Two bosons in a triple well, in one dimension

Two bosons (ħ = m = 1) move in the continuum on the whole line, in the potential v(x) = −2 exp(−(x + 2)²/0.5625) − 3 exp(−x²/0.5625) − 2 exp(−(x − 2)²/0.5625). They have the Rydberg-dressed repulsion w(r) = 0.5/[1 + r⁶]. E is the lowest level, and E′ the second level.

Bounds, including those on v and orbital energies, are rounded outwards (lower ones down, upper ones up). Gaps come from the printed numbers.

Cutting the line at ±8 with Neumann conditions can only lower E, and v ≥ −0.001 outside. With one or two particles out there, their repulsion dropped and the rest bounded as below, the energy is at least −1.819 − 0.001 = −1.820 or −2 × 0.001 = −0.002. So a lower bound for |x| < 8 holds on the whole line, up to −1.820.

Inside the cuts, orbitals 1 to 4 have energies of at least −1.819, −1.083, −0.876, 0.006. Dropping w gives E ≥ −2 × 1.819 = −3.638.

A preliminary trial state gives E ≤ −3.31. Bazley's inequality w ≥ P[P(w + c)⁻¹P]⁻¹P − c holds for any projection P and shift c > 0. If P keeps the orbital products with energy under the cutoff −3.31 + c, all others stay at or above −3.31, and a finite matrix gives the bound. For the orbitals (1,1) alone, ⟨w⟩ ≈ 0.349 would become 1/1.258 − 0.5 ≈ 0.295 at c = 0.5. The cutoff −2.81 keeps (1,1) and (1,2), where 1/(w + 0.5) ≈ [[1.258, 0], [0, 1.676]]. From unrounded entries and orbital energies, H becomes [[−3.3414, 0], [0, −2.8044]], which gives −3.342. The best trial state's main configurations in the first eight orbitals have these uncertified weights.
orbitals | energy | in that matrix's lowest state | in the best trial state (hard-wall orbitals)
(1,1) | −2 × 1.819 = −3.638 | 1.0000 | 0.9685
(1,3) | −1.819 − 0.876 = −2.695 | left out | 0.0279
(2,2) | −2 × 1.083 = −2.166 | left out | 0.0016
(3,3) | −2 × 0.876 = −1.752 | left out | 0.0007
(2,4) | −1.083 + 0.006 = −1.077 | left out | 0.0003
all others | – | under 0.0005 | 0.0010

Rayleigh–Ritz with walls at ±8 gives upper bounds, and gaps are relative to w's effect, 0.322.
c | cutoff | Neumann states | lower | upper | gap | time
0.5 | −2.81 | 2 | −3.342 | −3.287 | 17% | 30 ms
1.5 | −1.81 | 6 | −3.3207 | −3.3111 | 3.0% | 30 ms
3 | −0.31 | 24 | −3.3172 | −3.3145 | 0.84% | 40 ms
5 | 1.69 | 68 | −3.31640 | −3.31583 | 0.18% | 50 ms
10 | 6.69 | 177 | −3.31624 | −3.31612 | 0.037% | 70 ms
30 | 26.69 | 599 | −3.3161819 | −3.3161759 | 0.0019% | 0.49 s
With fewer states, Neumann cuts at ±3 give −3.355 inside and −2.165 outside, and walls there give −3.289. Neumann cuts at ±5 give −3.317 inside and −1.820 outside, and walls there give −3.316. Altogether −3.3161819 ≤ E ≤ −3.3161759.

The same method encloses the other states.
state | bound without w (inside the cuts) | main orbitals and weight | lower | upper | minus E
second level | −2.902 | (1,2), 98% | −2.7838555 | −2.7838525 | [0.5323204, 0.5323294]
third level | −2.695 | (1,3), 95% | −2.5552407 | −2.5552342 | [0.7609352, 0.7609477]

Other repulsions give:
w | E | E′ − E
0.05/[1 + r⁶] | [−3.60188, −3.60187] | [0.71453, 0.71455]
0.125/[1 + r⁶] | [−3.55084, −3.55083] | [0.68319, 0.68321]
0.25/[1 + r⁶] | [−3.46854, −3.46852] | [0.63139, 0.63142]
0.75/[1 + r⁶] | [−3.18367, −3.18365] | [0.44450, 0.44453]